Barta's bound for the XY model on an open chain of 8

For 8 spins 1/2, H = Σ (SᵢˣSⱼˣ + SᵢʸSⱼʸ) over 7 bonds: 1–2, 2–3, 3–4, 4–5, 5–6, 6–7, 7–8. Bound the lowest energy E with total Sᶻ = 0, and the step from E to the lowest energy with Sᶻ = 1.

Bounds are rounded outwards (lower ones down, upper ones up) unless marked “about”, and the stars' minima are rounded down. Errors and the step's range come from the printed bounds.

Rotating the sublattice {1,3,5,7} by π about z (Marshall) makes every exchange element −1/2, so E ≥ min Hψ/ψ for any ψ > 0 on the 70 configurations with 4 spins down. If a counts antiparallel bonds, ψ = 1 has Hψ/ψ = −0.5a. As a is at most 7 and averages 7×2×4×4/(8×7) = 4, −3.5 ≤ E ≤ −2.000.

Take ψ = tᵃ with t = 1.19. Exchanging an antiparallel bond's spins adds −½t^(the change in a) to the diagonal energy. The worst configuration at each a:
a | configurations | down spins of the worst | Hψ/ψ
7 | 2 | {1,3,5,7} | −½(2t⁻¹ + 5t⁻²) ≥ −2.606
6 | 6 | {2,3,5,7} | −½(t + 1 + t⁻¹ + 3t⁻²) ≥ −2.575
5 | 18 | {1,4,5,7} | −½(t² + t + 1 + t⁻¹ + t⁻²) ≥ −2.577
4 | 18 | {2,3,6,7} | −½(2t² + 2t) ≥ −2.607
3 | 18 | {1,2,5,6} | −½(3t²) ≥ −2.125
2 | 6 | {3,4,5,6} | −½(2t²) ≥ −1.417
1 | 2 | {1,2,3,4} | −½(t²) ≥ −0.709
So E ≥ −2.607. Raising t worsens the row a = 4, and lowering it a = 7. Numerically, those values of a hold 20% and 12% of the true state's weight.

For comparison, a star of d bonds with Sᶻ = m has its lowest level at −Δ/4 − ½√((d+1)²/4 + (Δ² − 1)m²) if |m| ≤ (d − 1)/2, where Δ = 0 is the zz coupling. Its polarized states, at Δd/4, lie higher. H is the sum of the stars of 1 and 2 bonds around {1,3,5,7}, with the minima −2/4 and −½√(1.5² − 1×0.5²), so E ≥ −0.5 − 3×0.708 = −2.624.

The eigenvector certifies −2.379386 ≤ E ≤ −2.379385. Barta's and Rayleigh's bounds, each optimized, with parameters counted after symmetry and errors relative to that upper end:
  tᵃ (1 parameter): −2.606 (9.5%) and −2.288 (3.8%)
  a factor per bond (4 parameters): −2.506 (5.3%) and −2.334 (1.9%)
  + pairs at distance 2 (7 parameters): −2.502 (5.2%) and −2.3697 (0.41%)
  + all pairs (12 parameters): −2.379386 (<0.001%) and −2.379385 (<0.001%)
Rayleigh's best t is about 1.374, and at its unrounded value Barta's bound is about −3.3.

With 3 spins down, such functions give [−2.205738, −2.205737]. So by them alone the step lies between −2.205738 + 2.379385 = 0.173647 and −2.205737 + 2.379386 = 0.173649. That sector's eigenvector certifies [−2.205738, −2.205737], and the two eigenvectors put the difference in [0.173647, 0.173649].